Which solvable potential comes closest to the exponential well in two dimensions?

In the continuum in two dimensions, H = −∇² + V(r) (ħ = 1, mass ½), with V(r) = −3e^(−r). With n radial nodes, bound the level (n = 0, m = 0) by pointwise comparison with solvable potentials. Errors, in brackets, are relative to the binding energy.

Bounds are rounded outwards (lower ones down, upper ones up). Errors and the gap come from the printed numbers.

Let U be V plus the centrifugal term. If U − W ≥ c everywhere, min–max puts each level above c plus W's level, and U − W ≤ c puts it below. Each c is proved in interval arithmetic, for rounded parameters. Only some of the forms tried are listed. On each side the last is the best, leaving aside any that barely improves on a simpler one. Errors are measured from the middle of the node count's interval.

For n = 0, m = 0, U = −3e^(−r) − 0.25/r², and a validated node count gives −0.5710 < E < −0.5709.
- The Pöschl–Teller form, W = α²s(s − 1)/sinh²(αr) − α²b(b + 1) sech²(αr), has the level −α²(b − s − 2n)² if b > s + 2n. With α = 1.2, s = 0.5 and b = 0.946: W = −0.36/sinh²(1.2r) − 2.65091904 sech²(1.2r) and U − W ≥ −0.4698, tightest at r ≈ 0 and 1.4. Adding −(1.2·0.446)² ≈ −0.2864 gives E ≥ −0.757 (33%).
- The oscillator form, W = s(s − 1)/r² + b²r², has the level b(4n + 2s + 1). With s = 0.5 and b = 0.516: W = −0.25/r² + 0.266256r² and U − W ≤ −1.2616, tightest at r ≈ 1.4. Adding 0.516·2 ≈ 1.0320 gives E ≤ −0.229 (60%).
- The Kratzer form, W = s(s − 1)/r² − b/r, has the level −b²/(2n + 2s)². With s = 1.04 and b = 1.68: W = 0.0416/r² − 1.68/r and U − W ≤ 0.3807, tightest at r ≈ 0.45 and 2.7. Adding −(1.68/2.08)² ≈ −0.6524 gives E ≤ −0.271 (53%).
- Pöschl–Teller, with α = 0.78, s = 0.5 and b = 1.38: W = −0.1521/sinh²(0.78r) − 1.99822896 sech²(0.78r) and U − W ≤ 0.0001, tightest at r ≈ 0.93 and ∞. Adding −(0.78·0.88)² ≈ −0.4711 gives E ≤ −0.471 (18%).
- From above, the search found no gain from moving s away from 0.5 in the oscillator form.
The gap is 50%. This is how far the two best curves lie from U:
r | 0.18 | 0.54 | 1.2 | 2.2 | 3.6
probability inside r | 2% | 15% | 51% | 85% | 98%
Pöschl–Teller, below | 0.376 | 0.400 | 0.017 | 0.147 | 0.371
Pöschl–Teller, above | 0.597 | 0.115 | 0.023 | 0.121 | 0.070